Ground-state phase diagram of the Ising model on the triangles-in-kagome lattice

The infinite triangles-in-kagome lattice has sites (2,0), (0,2), (2,2) of type A and (−1,−1), (2,−1), (1,1), (2,1), (−1,2), (1,2) of type B, repeated with periods (4,0) and (0,4), with metric R² = x² + xy + y². Each site has a spin σ = ±1, and H = Σ J σᵢσⱼ, counting each pair once, with couplings labelled by symmetry class.

class | R² | example | pairs per site
1 | 1 | (2,0) to (1,1), A–B | 4/3
1′ | 1 | (1,1) to (2,1), B–B | 2/3
2 | 3 | (2,0) to (1,2), A–B | 2/3
3 | 4 | (2,0) to (0,2), A–A | 2/3

Bound the ground-state energy per site, E₀, for all real J₁, J₁′, J₂ and J₃.

With spatial averages C = ⟨σᵢσⱼ⟩, the energy per site is E = (4/3)J₁C₁ + (2/3)J₁′C₁′ + (2/3)J₂C₂ + (2/3)J₃C₃. An inequality that holds in every state of a small cluster can be averaged over all the cluster's symmetry images. That makes it a linear constraint on these moments in any configuration, periodic or not. Below, a, b, c, … are the values on a cluster's sites, in order, and brackets give the classes of their pairs.

On the straight row a (2,0), b (1,1), c (0,2) [ab, bc in class 1; ac in 3], ⟨(a−b+c)²⟩ = 3 − 4C₁ + 2C₃ ≥ 1, as the sum is odd, so L₁ = 1 − 2C₁ + C₃ ≥ 0.
On the equilateral triangle a (2,0), b (1,1), c (2,1) [ab, ac in 1; bc in 1′], (b+c−a)² ≥ 1 gives L₂ = 1 − 2C₁ + C₁′ ≥ 0.
On (2,0), (1,1), (1,2) [ab in 1; bc in 1′; ac in 2], (a−b+c)² ≥ 1 gives L₃ = 1 − C₁ − C₁′ + C₂ ≥ 0.
On (2,0), (2,1), (0,2) [ab in 1; bc in 2; ac in 3], (b+c−a)² ≥ 1 gives L₄ = 1 − C₁ + C₂ − C₃ ≥ 0.
On (2,0), (0,2), (2,2) [all pairs in class 3], (a+b+c)² ≥ 1 gives L₅ = 1 + 3C₃ ≥ 0.
On (1,1), (2,1), (1,2) [all pairs in class 1′], (a+b+c)² ≥ 1 gives L₆ = 1 + 3C₁′ ≥ 0.
On the sites of L₃, (a+b−c)² ≥ 1 gives L₇ = 1 + C₁ − C₁′ − C₂ ≥ 0.
On the sites of L₄, (a+b−c)² ≥ 1 gives L₈ = 1 + C₁ − C₂ − C₃ ≥ 0.
On the sites of L₁, (a+b+c)² ≥ 1 gives L₉ = 1 + 2C₁ + C₃ ≥ 0.
On the sites of L₂, (a+b+c)² ≥ 1 gives L₁₀ = 1 + 2C₁ + C₁′ ≥ 0.
On a (2,0), b (1,1), c (2,1), d (0,2), e (2,2) [ab, ac, bd, ce in 1; bc in 1′; be, cd in 2; ad, ae, de in 3], ⟨(a−b−c+d+e)²⟩ = 5 − 8C₁ + 2C₁′ − 4C₂ + 6C₃ ≥ 1, so L₁₁ = 2 − 4C₁ + C₁′ − 2C₂ + 3C₃ ≥ 0.
On a (2,0), b (1,1), c (2,1), d (0,2), e (1,2) [ab, ac, bd, de in 1; bc, be, ce in 1′; ae, cd in 2; ad in 3], ⟨(b+c+e−a−d)²⟩ = 5 − 8C₁ + 6C₁′ − 4C₂ + 2C₃ ≥ 1, so L₁₂ = 2 − 4C₁ + 3C₁′ − 2C₂ + C₃ ≥ 0.
On the sites of L₁₁, ⟨(a+b+c+d+e)²⟩ = 5 + 8C₁ + 2C₁′ + 4C₂ + 6C₃ ≥ 1, so L₁₃ = 2 + 4C₁ + C₁′ + 2C₂ + 3C₃ ≥ 0.
On the sites of L₁₂, ⟨(a+b+c+d+e)²⟩ = 5 + 8C₁ + 6C₁′ + 4C₂ + 2C₃ ≥ 1, so L₁₄ = 2 + 4C₁ + 3C₁′ + 2C₂ + C₃ ≥ 0.

These enclose a polytope with 10 vertices. As E is linear, its least value at a vertex bounds E₀ from below.

vertex | k with Lₖ = 0 | C₁ | C₁′ | C₂ | C₃ | E
I | 1, 2, 3, 4, 7, 8, 11, 12 | 1 | 1 | 1 | 1 | (4J₁ + 2J₁′ + 2J₂ + 2J₃)/3
II | 1, 3, 5, 7, 11 | 1/3 | 1 | 1/3 | −1/3 | (4J₁ + 6J₁′ + 2J₂ − 2J₃)/9
III | 2, 4, 6, 8, 12 | 1/3 | −1/3 | 1/3 | 1 | (4J₁ − 2J₁′ + 2J₂ + 6J₃)/9
IV | 1, 2, 5, 6, 11, 12 | 1/3 | −1/3 | −1/3 | −1/3 | (4J₁ − 2J₁′ − 2J₂ − 2J₃)/9
V | 1, 2, 3, 4, 5, 6, 13, 14 | 1/3 | −1/3 | −1 | −1/3 | (4J₁ − 2J₁′ − 6J₂ − 2J₃)/9
VI | 3, 5, 7, 9, 13 | −1/3 | 1 | −1/3 | −1/3 | (6J₁′ − 4J₁ − 2J₂ − 2J₃)/9
VII | 5, 6, 7, 8, 9, 10, 11, 12 | −1/3 | −1/3 | 1 | −1/3 | (6J₂ − 4J₁ − 2J₁′ − 2J₃)/9
VIII | 5, 6, 9, 10, 13, 14 | −1/3 | −1/3 | 1/3 | −1/3 | (2J₂ − 4J₁ − 2J₁′ − 2J₃)/9
IX | 4, 6, 8, 10, 14 | −1/3 | −1/3 | −1/3 | 1 | (6J₃ − 4J₁ − 2J₁′ − 2J₂)/9
X | 3, 4, 7, 8, 9, 10, 13, 14 | −1 | 1 | −1 | 1 | (2J₁′ + 2J₃ − 4J₁ − 2J₂)/3

Periodic structures realize these:
I: σ = +1 everywhere.
II: σ = −1 only where y ≡ 0 mod 4 (9-site cell).
III: σ = −1 only at (1,1), (3,3), with periods (4,0), (0,4) (9-site cell).
IV: σ = −1 only at (2,1), (2,2), (3,2), with periods (4,0), (0,4) (9-site cell).
V: σ = +1 only where y ≡ 2 mod 4 (9-site cell).
VI: σ = +1 only where 2x + y ≡ 2 mod 4 (9-site cell).
VII: σ = −1 only where x − y ≡ 0 mod 4 (9-site cell).
VIII: σ = −1 only where x − y ≡ 1, 2 mod 4 (9-site cell).
IX: σ = −1 only where y ≡ 1 mod 2 (9-site cell).
X: σ = −1 on type A and σ = +1 on type B.

As all 10 are realized, the bound is always exact. A realized vertex is a ground state wherever no adjacent vertex (in brackets) is lower, for example:
VIII: J₁ ≥ J₂ (V), 2J₁′ ≥ J₂ (VI), J₂ ≥ 0 (VII), 2J₃ ≥ J₂ (IX), J₁′ + J₃ ≥ J₁ + J₂ (X).
IX: 2J₁ + J₂ ≥ 0 (III), 2J₁ ≥ J₂ + 2J₃ (V), J₂ ≥ J₃ (VII), J₂ ≥ 2J₃ (VIII), 2J₁′ ≥ 2J₁ + J₂ (X).
X: 2J₁ + J₂ ≥ 0 (I), 2J₁ ≥ J₁′ + J₃ (V), 2J₁ + J₂ ≥ 2J₃ (VI), 2J₁ + 3J₂ ≥ 2J₁′ + 2J₃ (VII), J₁ + J₂ ≥ J₁′ + J₃ (VIII), 2J₁ + J₂ ≥ 2J₁′ (IX).

The last table starts from the box in which each moment has its own range, and admits the Lₖ by cluster size. It counts the region's vertices and those that a structure realizes. The searches whose results were kept took 0.02 s, with candidate clusters and inequalities already listed.

inequalities | vertices | realized | relative volume
none | 16 | 2 | 13.5
up to 3 sites | 14 | 8 | 1.28
up to 5 sites | 10 | 10 | 1.00